A donor in a flat parabolic dot and a perpendicular magnetic field

The confinement has ω_x = 0.5 and ω_y = 1, and B = 1 lies along z. In effective atomic units and without spin, H = ½(p + A)² + 0.125x² + ½y² − 1/r, with A = (−(2/3)y, (1/3)x). Enclose E, the lowest level with odd parity under (x, y) → (−x, −y), in the 2D continuum.

Bounds, including intermediate ones, are rounded outwards (lower ones down, upper ones up), and each ε up to which W ≥ 0 is proved is rounded down. Gaps and percentages come from the printed numbers.

Expanded, H = H₀ − 1/r with H₀ = ½p² + (13/72)x² + (13/18)y² + (1/3)x p_y − (2/3)y p_x. Its normal modes have Ω⁴ − 2.25Ω² + 0.25 = 0, or Ω = 0.3424 and 1.460, with one quantum of 0.3424 for the odd parity. So its spectrum in the sector starts at E₀ ≈ 1.244.

By the diamagnetic inequality, 0.46(p + A)² − 1/r ≥ −2/0.92. The rest of H is at least 0.3505, so E ≥ −1.8235. Giving 0.22p² to the attraction puts its level n = 3/2 at −(2/9)/0.44. Then H₀ − 0.22p² has Ω⁴ − (131/90)Ω² + 0.033205 = 0, or Ω = 0.15226 and 1.1968, with one quantum of 0.15226 for the odd parity, so it's at least 0.8267. Together, E ≥ 0.3216. From above, the trial function r e^(−λr) with n, m = 3/2, −1 has ⟨H⟩ = 0.5λ² − (2/3)λ − 0.5 + (325/144)/λ², and λ = 1.7 gives E ≤ 0.5927.

To prove E ≥ ε, show that H − ε has no negative eigenvalue. For a share t of the kinetic energy, write H − ε = [t(p² + λ²)/2 − 1/r] + W. The bracket is diagonal in the Sturmians, which are Coulomb functions with the common exponent λ and ⟨1/r⟩ = 1. Its entries are tλn − 1, with n = radial nodes + |m| + ½, so only the first few are negative. If W ≥ 0, then W ≥ WP(PWP)⁻¹PW for any projector P (Aronszajn), and with P on a few Sturmians that leaves a finite matrix.

Now P takes all Sturmians with n ≤ N. The upper bound is Rayleigh–Ritz's in the same shells, with its own λ, and both are checked in interval arithmetic.
N | functions | λ | t | lower | upper | gap/binding | seconds, given λ
3/2 | 2 | 2 | 0.303 | 0.363 | 0.53 | 0.19 | 0.02
5/2 | 4 | 2.7 | 0.1944 | 0.366 | 0.426 | 0.069 | 0.02
7/2 | 8 | 2 | 0.3003 | 0.3726 | 0.392 | 0.022 | 0.02
11/2 | 18 | 2.5 | 0.217 | 0.37579 | 0.37742 | 0.0019 | 0.02
15/2 | 32 | 3 | 0.1618 | 0.37630 | 0.376481 | 2.1e-4 | 0.03
21/2 | 60 | 4 | 0.09807 | 0.3764231 | 0.37642833 | 6.0e-6 | 0.05
29/2 | 112 | 4 | 0.098 | 0.376427722 | 0.376427737 | 1.7e-8 | 0.03
With E₀ ≈ 1.2437586434, the binding energy obeys 0.867330906 ≤ E₀ − E ≤ 0.867330922, and relative gaps use its lower end. The earlier lower bounds fall short of the best upper one by 254% (diamagnetic inequality) and 6.3% (shared kinetic energy).

Keeping only the lowest angular momenta, at N = 15/2 and the same λ, with t searched afresh:
max abs(m) | its weight in ψ at N = 29/2 (uncertified) | lower | upper
1 | 0.9920 | 0.3727 | 0.390
3 | 0.0078 | 0.37606 | 0.37696
5 | 1.4e-4 | 0.37629 | 0.376494

At N = 15/2 and λ = 3, a small t leaves more Sturmians with tλn < 1, and a large t makes W ≥ 0 fail sooner:
t | 1/(tλ) | W ≥ 0 is proved up to ε = | lower
0.02 | 16.7 | 1.1372 | none found
0.04 | 8.33 | 1.0305 | none found
0.09 | 3.70 | 0.7630 | 0.3752
0.1618 | 2.06 | 0.3766 | 0.37630
0.32 | 1.04 | −0.4860 | −0.487

The best Ritz function's moments (uncertified), with the first trial's in brackets, are ⟨1/r⟩ ≈ 0.969 (1.13), ⟨x²⟩ ≈ 1.29 (0.865), ⟨y²⟩ ≈ 0.577 (0.865) and ⟨L_z⟩ ≈ −0.893 (−1.00).

Other levels, bounded the same way:
sector | level | lower | upper | level − E ≥ | ≤
even m | 1 | −1.85603 | −1.85601 | −2.23246 | −2.23243

Varying B:
B | E₀ | binding at least | at most
0.35 | 1.235 | 0.78289 | 0.78290
0.7 | 1.225 | 0.82543 | 0.82544
1 | 1.244 | 0.86733 | 0.86734
1.4 | 1.309 | 0.92864 | 0.92865